Which solvable potential comes closest to a donor with a Gaussian central cell?

In the continuum in three dimensions, H = −½∇² + V(r) in atomic units, with V(r) = −1/r − 0.5e^(−r²). With n radial nodes, bound the levels (n = 0, ℓ = 0), (n = 0, ℓ = 1), (n = 0, ℓ = 2) and (n = 1, ℓ = 1) by pointwise comparison with solvable potentials. Errors, in brackets, are relative to the binding energy.

Bounds are rounded outwards (lower ones down, upper ones up). Errors and the gap come from the printed numbers.

Let U be V plus the centrifugal term. If U − W ≥ c everywhere, min–max puts each level above c plus W's level, and U − W ≤ c puts it below. Each c is proved in interval arithmetic, for rounded parameters. Only some of the forms tried are listed. On each side the last is the best, leaving aside any that barely improves on a simpler one. Errors are measured from the middle of the node count's interval.

For n = 0, ℓ = 0, U = −1/r − 0.5e^(−r²), and a validated node count gives −0.6568 < E < −0.6567.
- The Coulomb form, W = ½[s(s − 1)/r² − b/r], has the level ½[−b²/(2n + 2s)²]. With s = 1 and b = 2.43: W = −1.215/r and U − W ≥ 0, tightest at r ≈ 0.71 and ∞. Adding ½[−(2.43/2)²] ≈ −0.7381 gives E ≥ −0.739 (13%).
- From below, the search found no gain from moving s away from 1 in the Coulomb form.
- Coulomb, with s = 1 and b = 2: W = −1/r and U − W ≤ 0, tightest at r = ∞. Adding ½[−(2/2)²] ≈ −0.5000 gives E ≤ −0.500 (24%).
- Kratzer, with s = 1.1 and b = 2.74: W = 0.055/r² − 1.37/r and U − W ≤ 0.1713, tightest at r ≈ 0.32 and 1.6. Adding ½[−(2.74/2.2)²] ≈ −0.7756 gives E ≤ −0.604 (8.0%).
The gap is 21%. This is how far the two best curves lie from U:
r | 0.24 | 0.56 | 1.1 | 1.9 | 3.1
probability inside r | 2% | 15% | 49% | 84% | 98%
Coulomb, below | 0.424 | 0.019 | 0.046 | 0.100 | 0.069
Kratzer, above | 0.057 | 0.051 | 0.029 | 0.005 | 0.058

For n = 0, ℓ = 1, U = −1/r − 0.5e^(−r²) + 1/r², and a validated node count gives −0.12905 < E < −0.12904.
- Kratzer, with s = 1.77 and b = 1.72: W = 0.68145/r² − 0.86/r and U − W ≥ −0.01539, tightest at r ≈ 4.6. Adding ½[−(1.72/3.54)²] ≈ −0.11804 gives E ≥ −0.1335 (3.5%).
- The oscillator form, W = ½[s(s − 1)/r² + b²r²], has the level ½[b(4n + 2s + 1)]. With s = 2 and b = 0.0627: W = 1/r² + 0.001965645r² and U − W ≤ −0.2367, tightest at r ≈ 6.3. Adding ½[0.0627·5] ≈ 0.1568 gives E ≤ −0.079 (39%).
- Coulomb, with s = 2 and b = 2: W = 1/r² − 1/r and U − W ≤ 0, tightest at r = ∞. Adding ½[−(2/4)²] ≈ −0.12500 gives E ≤ −0.1250 (3.1%).

For n = 0, ℓ = 2, U = −1/r − 0.5e^(−r²) + 3/r², and a validated node count gives −0.0555777 < E < −0.0555776.
- Kratzer, with s = 2.9 and b = 1.89: W = 2.755/r² − 0.945/r and U − W ≥ −0.003087, tightest at r ≈ 8.9. Adding ½[−(1.89/5.8)²] ≈ −0.05309304 gives E ≥ −0.05619 (1.1%).
- Oscillator, with s = 3 and b = 0.0229: W = 3/r² + 0.000262205r² and U − W ≤ −0.12096, tightest at r ≈ 12. Adding ½[0.0229·7] ≈ 0.08015 gives E ≤ −0.0408 (27%).
- Coulomb, with s = 3 and b = 2: W = 3/r² − 1/r and U − W ≤ 0, tightest at r = ∞. Adding ½[−(2/6)²] ≈ −0.0555556 gives E ≤ −0.055555 (0.041%).

For n = 1, ℓ = 1, U = −1/r − 0.5e^(−r²) + 1/r², and a validated node count gives −0.05688 < E < −0.05687.
- Coulomb, with s = 2 and b = 2.43: W = 1/r² − 1.215/r and U − W ≥ 0, tightest at r ≈ 0.71 and ∞. Adding ½[−(2.43/6)²] ≈ −0.08201 gives E ≥ −0.0821 (44%).
- Kratzer, with s = 1.84 and b = 1.92: W = 0.7728/r² − 0.96/r and U − W ≥ −0.00177, tightest at r ≈ 11. Adding ½[−(1.92/5.68)²] ≈ −0.057132 gives E ≥ −0.0590 (3.7%).
- Oscillator, with s = 2 and b = 0.011: W = 1/r² + 0.0000605r² and U − W ≤ −0.07419, tightest at r ≈ 20. Adding ½[0.011·9] ≈ 0.04950 gives E ≤ −0.0246 (57%).
- Coulomb, with s = 2 and b = 2: W = 1/r² − 1/r and U − W ≤ 0, tightest at r = ∞. Adding ½[−(2/6)²] ≈ −0.05556 gives E ≤ −0.0555 (2.4%).

By these comparisons, the step from (n = 1, ℓ = 1) up to (n = 0, ℓ = 2) is between −0.0007 and 0.0035, which leaves their order open.